Intermediate Hamiltonians for a well behind a barrier

In the continuum in three dimensions, H = −∇² + V(r) (ħ = 1, mass ½), with V(r) = 40(r − 3)e^(−r). Bound the lowest level E with ℓ = 0 and with ℓ = 1, by splitting off a solvable Coulomb Hamiltonian H₀ and projecting the rest on N functions. Errors, in brackets, are relative to the binding energy.

Bounds are rounded outwards (lower ones down, upper ones up), and the Sturmians' κ and Z in the safe direction. Errors come from the printed numbers.

Write H = H₀ + W with W > 0. By Cauchy–Schwarz, W ≥ Σ|i⟩(B⁻¹)ᵢⱼ⟨j| for any N functions, where Bᵢⱼ = ⟨i|1/W|j⟩. Bazley takes H₀'s lowest eigenstates, so the levels are bounded below by those of an N×N matrix, but capped at the first level of H₀ that is left out. Ritz's upper bound uses ⟨i|W|j⟩ in place of B⁻¹. Integrals and eigenvalues are enclosed in interval arithmetic, and errors are measured from the middle of a validated node count's interval. The tables give that matrix's lowest eigenvalue, the cap, and the resulting bounds.

For ℓ = 0, −60.892226 < E < −60.892225, and the next level is between −29.33 and −29.32. The base potential −34/r leaves W = 34/r + 40(r − 3)e^(−r). H₀'s levels begin −289, −72.25 and −289/9, and its first two reduced radial functions are r e^(−17r) and (1 − 17r/2)r e^(−17r/2). In the first, ⟨1/W⟩ ≈ 0.00417917, whose inverse 239.282 replaces ⟨W⟩ = 141400186/300125 ≈ 471.138. For N = 2, with normalized functions, B ≈ [[0.00417917, −0.00346803], [−0.00346803, 0.0700363]] and B⁻¹ ≈ [[249.536, 12.3564], [12.3564, 14.8902]].
N | matrix's lowest | cap | lower | Ritz | lower, next level
1 | −49.72 | −72.25 | −72.3 (19%) | 183 (401%) | −72.3 (147%)
2 | −63.67 | −289/9 | −63.7 (4.6%) | −59.8 (1.8%) | −33.2 (13%)
3 | −63.22 | −289/16 | −63.3 (4.0%) | −59.99 (1.5%) | −32.6 (11%)
4 | −63.101 | −11.56 | −63.2 (3.8%) | −60.02 (1.4%) | −31.7 (8.1%)
6 | −63.04 | −289/49 | −63.1 (3.6%) | −60.03 (1.4%) | −31.4 (7.1%)
The cap sets the lower bound on E at N = 1.

The deeper base −100/r, tuned for N = 6, has the levels −2500, −625 and −2500/9. In its lowest state, ⟨1/W⟩ ≈ 0.0003142635, whose inverse 3182.04 replaces ⟨W⟩ ≈ 4884.68. For N = 2, with normalized functions, B ≈ [[0.0003142635, −0.0001257088], [−0.0001257088, 0.001392195]] and B⁻¹ ≈ [[3301.28, 298.091], [298.091, 745.206]].
N | matrix's lowest | cap | lower | Ritz | lower, next level
1 | 682.0 | −625 | −625 (926%) | 2385 (4020%) | −625 (2030%)
2 | 8.17 | −2500/9 | −278 (357%) | 54 (189%) | −278 (848%)
3 | −55.55 | −625/4 | −156.3 (157%) | −50.0 (18%) | −157 (435%)
4 | −61.225 | −100 | −100.0 (64%) | −60.50 (0.64%) | −100.0 (241%)
6 | −61.278 | −2500/49 | −61.28 (0.64%) | −60.65 (0.40%) | −51.1 (74%)
The cap sets the lower bound on E at N = 1, 2, 3 and 4.

Bound Coulomb states are not complete, but the Sturmians Sₙ, which are r e^(−κr) times Laguerre polynomials orthonormal in the weight 1/r, are. With a base −Z/r, they make H₀ + κ² diagonal, with entries 2κ(n + 1) − Z for n = 0, 1, …. Projecting W on Sₙ/r then proves E ≥ −κ² if that diagonal plus B⁻¹ is positive, and no omitted entry is negative. Any Z ≥ 32 keeps W positive, and Z is taken about as large as the omitted entries allow. The Ritz column uses its own κ, at which −κ² is its result. For N = 1, κ = 8.5 and Z = 34 give the entries −17 and 0, and B⁻¹ ≈ 20.0794 lifts the first to 3.1. For N = 2, κ = 7.8075 and Z = 46 give the entries −30.385, −14.77 and 0.845. Then B ≈ [[0.03078573, −0.007402331], [−0.007402331, 0.04191804]], and the sum [[3.537973, 5.990478], [5.990478, 10.14394]] has determinant 0.0032.
N | κ | Z | lower | Sturmian Ritz | time
1 | 8.5 | 34 | −72.3 (19%) | −44.8 (26%) | 80 ms
2 | 7.8075 | 46 | −60.958 (0.11%) | −59.90 (1.6%) | 0.2 s
3 | 7.8035 | 62 | −60.8947 (0.0041%) | −60.864 (0.046%) | 0.3 s
4 | 7.803359 | 78 | −60.89242 (0.00032%) | −60.8875 (0.0078%) | 0.4 s
From below, two Sturmians beat the best result with six bound states.

For ℓ = 1, −39.937096 < E < −39.937095, and the next level is between −17.69 and −17.68. With the base −34/r, H₀'s levels begin −72.25, −289/9 and −289/16, and its first two reduced radial functions are r²e^(−17r/2) and (1 − 17r/6)r²e^(−17r/3). In the first, ⟨1/W⟩ ≈ 0.0463666, whose inverse 21.5672 replaces ⟨W⟩ = 266480831/4251528 ≈ 62.6788. For N = 2, with normalized functions, B ≈ [[0.04636665, −0.05132665], [−0.05132665, 0.2328074]] and B⁻¹ ≈ [[28.5301, 6.28997], [6.28997, 5.68214]].
N | matrix's lowest | cap | lower | Ritz | lower, next level
1 | −50.68 | −289/9 | −50.7 (27%) | −9.5 (76%) | −32.2 (82%)
2 | −45.77 | −289/16 | −45.8 (15%) | −37.8 (5.4%) | −24.4 (38%)
3 | −44.11 | −11.56 | −44.2 (11%) | −38.6 (3.3%) | −24.2 (37%)
4 | −43.46 | −289/36 | −43.5 (8.9%) | −38.9 (2.6%) | −23.9 (35%)
6 | −42.96 | −289/64 | −43.0 (7.7%) | −39.09 (2.1%) | −23.5 (33%)

The deeper base −100/r, tuned for N = 6, has the levels −625, −2500/9 and −625/4. In its lowest state, ⟨1/W⟩ ≈ 0.001138287, whose inverse 878.513 replaces ⟨W⟩ ≈ 1144.86. For N = 2, with normalized functions, B ≈ [[0.001138287, −0.0004648106], [−0.0004648106, 0.003245373]] and B⁻¹ ≈ [[933.083, 133.639], [133.639, 327.271]].
N | matrix's lowest | cap | lower | Ritz | lower, next level
1 | 253.5 | −2500/9 | −278 (596%) | 520 (1400%) | −278 (1470%)
2 | −7.16 | −625/4 | −157 (293%) | 11.5 (129%) | −157 (788%)
3 | −37.78 | −100 | −100.0 (150%) | −36.0 (9.9%) | −100.0 (465%)
4 | −39.937362 | −625/9 | −69.5 (74%) | −39.9302 (0.017%) | −69.5 (293%)
6 | −39.93940 | −625/16 | −39.9394 (0.0058%) | −39.9341 (0.0075%) | −39.1 (121%)
The cap sets the lower bound on E at N = 1, 2, 3 and 4.

With Sturmians, the entries are 2κ(n + 2) − Z. For N = 1, κ = 6.336 and Z = 38 give the entries −12.656 and 0.016, and B⁻¹ ≈ 12.6613 lifts the first to 0.0053. For N = 2, κ = 6.323 and Z = 50 give the entries −24.708, −12.062 and 0.584. Then B ≈ [[0.03870672, −0.008363988], [−0.008363988, 0.04328403]], and the sum [[2.25308, 5.20982], [5.20982, 12.0479]] has determinant 0.0027.
N | κ | Z | lower | Sturmian Ritz | time
1 | 6.336 | 38 | −40.15 (0.53%) | −34.6 (13%) | 80 ms
2 | 6.323 | 50 | −39.981 (0.11%) | −39.848 (0.22%) | 0.2 s
3 | 6.31982 | 63 | −39.9402 (0.0078%) | −39.860 (0.19%) | 0.3 s
4 | 6.319601 | 75 | −39.93736 (0.00066%) | −39.9296 (0.019%) | 0.4 s
From below, four Sturmians beat the best result with six bound states.